Lehmann's bounds on two ¹Σ⁺ levels of two electrons on charges 1 and 3/4 at R = 4 bohr

Two electrons move in the continuum around fixed point charges: X(1) and X(2) are a distance R apart, where R = 4. In atomic units Ĥ = h₁ + h₂ + 1/r₁₂, with h = −∇²/2 − 1/r_X(1) − (3/4)/r_X(2). Energies omit the Coulomb energy among the centres, (3/4)/4 = 0.1875. The point group is C∞v, of whose rotations about the z axis only multiples of 45° are used to sort the states. In the sector ¹Σ⁺ (totally symmetric), the levels are E₀ ≤ E₁ ≤ …, with each multiplet counted once. Enclose the lowest few together.

Energy bounds are rounded outwards (lower ones and ρ down, upper ones up), and certified gaps are rounded up. The height above E₀ and its percentage come from the printed bounds.

The states of h below −0.08 are counted by the eigenvalues above 1 of its Birman–Schwinger kernel. Expanding that in 1300 Sturmians, with a bound on the rest, shows that eigenvalue number 30 is at most 0.962, so there are only 29: 9×σ + 6×π + 3×δ + φ. Gaussian orbitals |i⟩ approximate those, and 3×σ + 2×π more allow for correlation. Bounds on their residuals prove h ≥ Σ eᵢ|i⟩⟨i| − 0.08(1 − P), where P projects on all 36. These are the main ones used below, with their radius about the centre of charge, their mean inverse distance from each kind of centre (which shows where they sit) and their e:

orbital | √⟨r²⟩ | ⟨1/r_X(1)⟩ | ⟨1/r_X(2)⟩ | e
1σ | 2.29 | 0.94 | 0.30 | −0.6979
2σ | 2.99 | 0.35 | 0.75 | −0.5033
3σ | 5.92 | 0.27 | 0.18 | −0.2381
4σ | 5.0 | 0.28 | 0.29 | −0.2076
5σ | 7.3 | 0.18 | 0.23 | −0.1874
6σ | 11 | 0.14 | 0.11 | −0.1219

Without repulsion a configuration has its bare energy, the sum of its e. A state with an electron outside P is only known to lie above −0.6979 − 0.08 = −0.7779, a ceiling on every bound from these orbitals. Bazley's projection restores part of the repulsion: by Cauchy–Schwarz, 1/r₁₂ is at least the operator that is (Q r₁₂ Q)⁻¹ on a set Q of configurations and 0 elsewhere, so that replacement lowers every level.

Alone in Q, a configuration is lifted by 1/⟨r₁₂⟩, which is less than its true ⟨1/r₁₂⟩, while the others stay at their bare energies. The lowest few are:

sector | configuration | bare | ⟨r₁₂⟩ | bare + 1/⟨r₁₂⟩ | ⟨1/r₁₂⟩
¹Σ⁺ | (1σ)² | −0.6979 − 0.6979 = −1.3958 | 2.376 | −0.97 | 0.584
¹Σ⁺ | 1σ 2σ | −0.6979 − 0.5033 = −1.2012 | 3.658 | −0.93 | 0.379
¹Σ⁺ | (2σ)² | −0.5033 − 0.5033 = −1.0066 | 3.084 | −0.68 | 0.464
¹Σ⁺ | 1σ 3σ | −0.6979 − 0.2381 = −0.9360 | 5.401 | −0.75 | 0.257
¹Σ⁺ | 1σ 4σ | −0.6979 − 0.2076 = −0.9055 | 5.052 | −0.71 | 0.277
¹Σ⁺ | 1σ 5σ | −0.6979 − 0.1874 = −0.8853 | 7.491 | −0.75 | 0.172
¹Σ⁺ | 1σ 6σ | −0.6979 − 0.1219 = −0.8198 | 10.54 | −0.72 | 0.132

That projection supplies a ρ ≤ Eₙ. Take the lowest n Ritz functions ψ of K correlated Gaussians, with upper bounds λ and residuals r = (Ĥ − λ)ψ. If their matrix of (Ĥ − x)(Ĥ − ρ) has k negative eigenvalues, then at least k levels lie between x and ρ, so Eₙ₋ₖ > x. That is Lehmann's bound. Even with half its kinetic energy, h is certified to stay above −1.26. So with T the electrons' kinetic energy and any s > 0, Ĥ + c ≥ (T + s)/2 for c = 2.52 + s/2. Dividing the product by Ĥ + c gives a weighted bound, in which (ρ + c)μ takes the place of ‖r‖² when x is near λ, for a certified μ ≥ 2⟨r|(T + s)⁻¹|r⟩. For comparison, "one by one" estimates the gap from applying that to single functions from the top down, each taking as its ρ the better of the result for the level above and Bazley's bound on it.

¹Σ⁺ has 12·13/2 (σ⊗σ) + 8·9/2 (π⊗π) + 3·4/2 (δ⊗δ) + 1·2/2 (φ⊗φ) = 121 configurations. With Q made from the lowest orbitals:

orbitals | size of Q | E₀ ≥ | E₁ ≥ | E₂ ≥
1 | 1 | −1.2012 | −1.0066 | −0.9749
2 | 3 | −1.0146 | −0.9360 | −0.9055
4 | 4 | −1.0134 | −0.9360 | −0.9055
5 | 7 | −1.0110 | −0.9055 | −0.8853
7 | 16 | −1.0104 | −0.8572 | −0.8198
13 | 22 | −1.0099 | −0.8562 | −0.8198
17 | 52 | −1.0091 | −0.8555 | ceiling
29 | 73 | −1.0089 | −0.8551 | ceiling
31 | 94 | −1.0050 | −0.8516 | ceiling
36 | 121 | −1.0026 | −0.8443 | ceiling

Take n = 2, ρ = −0.778, s = 0.5 and c = 2.77. In brackets is each Ritz value's gap to its weighted lower bound, with both rounded outwards:

K | λ₀ | λ₁ | seconds
8 | −0.981 (0.638) | −0.813 (0.399) | 0.3
16 | −0.9934 (0.2008) | −0.824 (0.236) | 0.6
32 | −0.9959 (0.0172) | −0.828 (0.073) | 1.3
64 | −0.9966 (0.0020) | −0.829 (0.012) | 3.5
128 | −0.99668 (0.00020) | −0.82987 (0.00092) | 10
256 | −0.996692 (0.000021) | −0.82988 (0.00013) | 35

At K = 256, the certified gaps compare with the estimates from the matrix's diagonal alone:

level | ‖r‖²/(ρ − λ) | unweighted gap | μ(ρ + c)/(ρ − λ) | weighted gap | one by one
E₀ | 0.00656/0.218692 ≈ 0.030 | 0.031 | 2.21×10⁻⁶·1.992/0.218692 ≈ 2.0×10⁻⁵ | 0.000021 | 2.6×10⁻⁵
E₁ | 0.00704/0.05188 ≈ 0.14 | 0.14 | 3.12×10⁻⁶·1.992/0.05188 ≈ 0.00012 | 0.00013 | 0.00012

level | leading configurations (uncertified) | best enclosure | height above E₀
E₀ | (1σ)² 48%, 1σ 2σ 42% | [−0.996713, −0.996692] | —
E₁ | 1σ 2σ 36%, (1σ)² 29% | [−0.83001, −0.82988] | [0.166682, 0.166833] (±0.045%)